Testing a trial state with one node for a linear-plus-quartic potential in three dimensions

(a) A particle in three dimensions has H = −∇² + V with V = 4r⁴ + r/4 (ħ²/2m = 1). E₀ < E₁ < … are its levels among radial states. Here ∇²ψ = ψ″ + 2ψ′/r, with weight r². The state ψ = (r − 7/8)φ with φ = e^(−2r) has as many nodes as the eigenfunction of E₁, and mean energy C. Prove or refute the claim E₁ ≤ C.
(b) As in (a), with V = 9r⁴ + r/4, ψ = (r − 4/5)φ and φ = e^(−3r).

Bounds are rounded outwards (lower ones down, upper ones up), and C is rounded towards E₁. Gaps and percentages come from the rounded numbers as printed.

(a) The variational principle covers the trial state only if it is orthogonal to the exact lowest state. Here ψ′/φ = 11/4 − 2r. Averaging over the normalized φ², ⟨rⁿ⁺¹⟩/⟨rⁿ⟩ = (n + 3)/4, so ⟨r⟩ = 3/4, ⟨r²⟩ = 3/4, ⟨r³⟩ = 15/16, ⟨r⁴⟩ = 45/32, ⟨r⁵⟩ = 315/128 and ⟨r⁶⟩ = 315/64. Then
  norm = ⟨r² − 7r/4 + 49/64⟩ = 3/4 − 21/16 + 49/64 = 13/64
  kinetic = ⟨4r² − 11r + 121/16⟩ = 3 − 33/4 + 121/16 = 37/16
  potential = ⟨4r⁶ − 7r⁵ + 49r⁴/16 + r³/4 − 7r²/16 + 49r/256⟩ = 315/16 − 2205/128 + 2205/512 + 15/64 − 21/64 + 147/1024 = 6981/1024
so C = (37/16 + 6981/1024)/(13/64) = 9349/208 > 44.9.

The harmonic potential V₀ = 9r² has levels eₙ = 3(4n + 3). Since
  V − V₀ + 39/8 = 4r⁴ − 9r² + r/4 + 39/8 = (r − 13/12)²(4r² + 26r/3 + 13/12) + 4(r − 409/432)² + 53/2916 ≥ 0
min–max gives E₁ ≥ 21 − 39/8 = 129/8.

A second Ritz value is always an upper bound. Take φ = r² e^(−5r) and the orthogonal χ = (r − 7/10)φ. Matrix elements are taken as (g, Hh) = ∫(g′h′ + Vgh). Averaging over the normalized φ², ⟨rⁿ⁺¹⟩/⟨rⁿ⟩ = (n + 7)/10, so ⟨1/r²⟩ = 10/3, ⟨1/r⟩ = 5/3, ⟨r⟩ = 7/10, ⟨r²⟩ = 14/25, ⟨r³⟩ = 63/125, ⟨r⁴⟩ = 63/125, ⟨r⁵⟩ = 693/1250 and ⟨r⁶⟩ = 2079/3125. Then
  (φ, Hφ) = ⟨4r⁴ + r/4 + 25 − 20/r + 4/r²⟩ = 252/125 + 7/40 + 25 − 100/3 + 40/3 = 7191/1000
  (φ, Hχ) = ⟨4r⁵ − 14r⁴/5 + r²/4 + 993r/40 − 85/2 + 20/r − 14/(5r²)⟩ = 1386/625 − 882/625 + 7/50 + 6951/400 − 85/2 + 100/3 − 28/3 = −1761/10000
  (χ, Hχ) = ⟨4r⁶ − 28r⁵/5 + 49r⁴/25 + r³/4 + 493r²/20 − 25951r/400 + 225/4 − 91/(5r) + 49/(25r²)⟩ = 8316/3125 − 9702/3125 + 3087/3125 + 63/500 + 3451/250 − 181657/4000 + 225/4 − 91/3 + 98/15 = 151007/100000
  ‖χ‖² = ⟨r² − 7r/5 + 49/100⟩ = 14/25 − 49/50 + 49/100 = 7/100
The Ritz values solve (E − 7191/1000)(E − 151007/7000) = 3101121/7000000, so E₀ ≤ 12584/875 − √((10067/1400)² + 3101121/7000000) < 7.2 and E₁ ≤ 12584/875 + √((10067/1400)² + 3101121/7000000) < 21.7. That is less than C, so the claim is true here.

So 16.1 ≤ E₁ ≤ 21.7, a gap of 45% of the spacing E₁ − E₀ (12.5). Numerically (uncertified) E₁ ≈ 18.71. On the same scale the lower bound misses it by 21%, and the upper by 24%.

(b) Here ψ′/φ = 17/5 − 3r. Averaging over the normalized φ², ⟨rⁿ⁺¹⟩/⟨rⁿ⟩ = (n + 3)/6, so ⟨r⟩ = 1/2, ⟨r²⟩ = 1/3, ⟨r³⟩ = 5/18, ⟨r⁴⟩ = 5/18, ⟨r⁵⟩ = 35/108 and ⟨r⁶⟩ = 35/81. Then
  norm = ⟨r² − 8r/5 + 16/25⟩ = 1/3 − 4/5 + 16/25 = 13/75
  kinetic = ⟨9r² − 102r/5 + 289/25⟩ = 3 − 51/5 + 289/25 = 109/25
  potential = ⟨9r⁶ − 72r⁵/5 + 144r⁴/25 + r³/4 − 2r²/5 + 4r/25⟩ = 35/9 − 14/3 + 8/5 + 5/72 − 2/15 + 2/25 = 503/600
so C = (109/25 + 503/600)/(13/75) = 3119/104 > 29.9.

Let ξ = P exp(−∫W dr) have one node. States that vanish at ξ's node form a subspace of codimension one, on which Barta's argument works on each side, so E₁ ≥ inf U with U = Hξ/ξ = V + div W − W² + (2WP′ − ∇²P)/P and div W = W′ + 2W/r. W is chosen to cancel the pole, and primes mean d/dr. Take P = r − 3/5 and W = 5r²/2 + 23r/18. Then
  2WP′ − ∇²P = 5r² + 23r/9 − 2/r = (5r + 50/9 + 10/(3r))(r − 3/5)
  V + div W − W² = 11r⁴/4 − 115r³/18 − 529r²/324 + 41r/4 + 23/6
  U = 11r⁴/4 − 115r³/18 − 529r²/324 + 61r/4 + 169/18 + 10/(3r)
  r(U − 179/8) = 11r⁵/4 − 115r⁴/18 − 529r³/324 + 61r²/4 − 935r/72 + 10/3 = (r − 2/3)²[(r − 4/3)²(11r/4 + 65/18) + (r − 1)² + 19r/864 + 13/162] + 607r³/2592 + r²/648 ≥ 0
so E₁ ≥ 179/8 > 22.3.

Take φ = r² e^(−6r) and the orthogonal χ = (r − 7/12)φ. Averaging over the normalized φ², ⟨rⁿ⁺¹⟩/⟨rⁿ⟩ = (n + 7)/12, so ⟨1/r²⟩ = 24/5, ⟨1/r⟩ = 2, ⟨r⟩ = 7/12, ⟨r²⟩ = 7/18, ⟨r³⟩ = 7/24, ⟨r⁴⟩ = 35/144, ⟨r⁵⟩ = 385/1728 and ⟨r⁶⟩ = 385/1728. Then
  (φ, Hφ) = ⟨9r⁴ + r/4 + 36 − 24/r + 4/r²⟩ = 35/16 + 7/48 + 36 − 48 + 96/5 = 143/15
  (φ, Hχ) = ⟨9r⁵ − 21r⁴/4 + r²/4 + 1721r/48 − 51 + 20/r − 7/(3r²)⟩ = 385/192 − 245/192 + 7/72 + 12047/576 − 51 + 40 − 56/5 = −1321/2880
  (χ, Hχ) = ⟨9r⁶ − 21r⁵/2 + 49r⁴/16 + r³/4 + 857r²/24 − 44879r/576 + 225/4 − 91/(6r) + 49/(36r²)⟩ = 385/192 − 2695/1152 + 1715/2304 + 7/96 + 5999/432 − 314153/6912 + 225/4 − 91/3 + 98/15 = 2629/1920
  ‖χ‖² = ⟨r² − 7r/6 + 49/144⟩ = 7/18 − 49/72 + 49/144 = 7/144
The Ritz values solve (E − 143/15)(E − 7887/280) = 1745041/403200, so E₀ ≤ 31669/1680 − √((15653/1680)² + 1745041/403200) < 9.4 and E₁ ≤ 31669/1680 + √((15653/1680)² + 1745041/403200) < 28.4. That is less than C, so the claim is true here.

So 22.3 ≤ E₁ ≤ 28.4, a gap of 37% of the spacing E₁ − E₀ (16.4). Numerically (uncertified) E₁ ≈ 24.42. On the same scale the lower bound misses it by 13%, and the upper by 24%.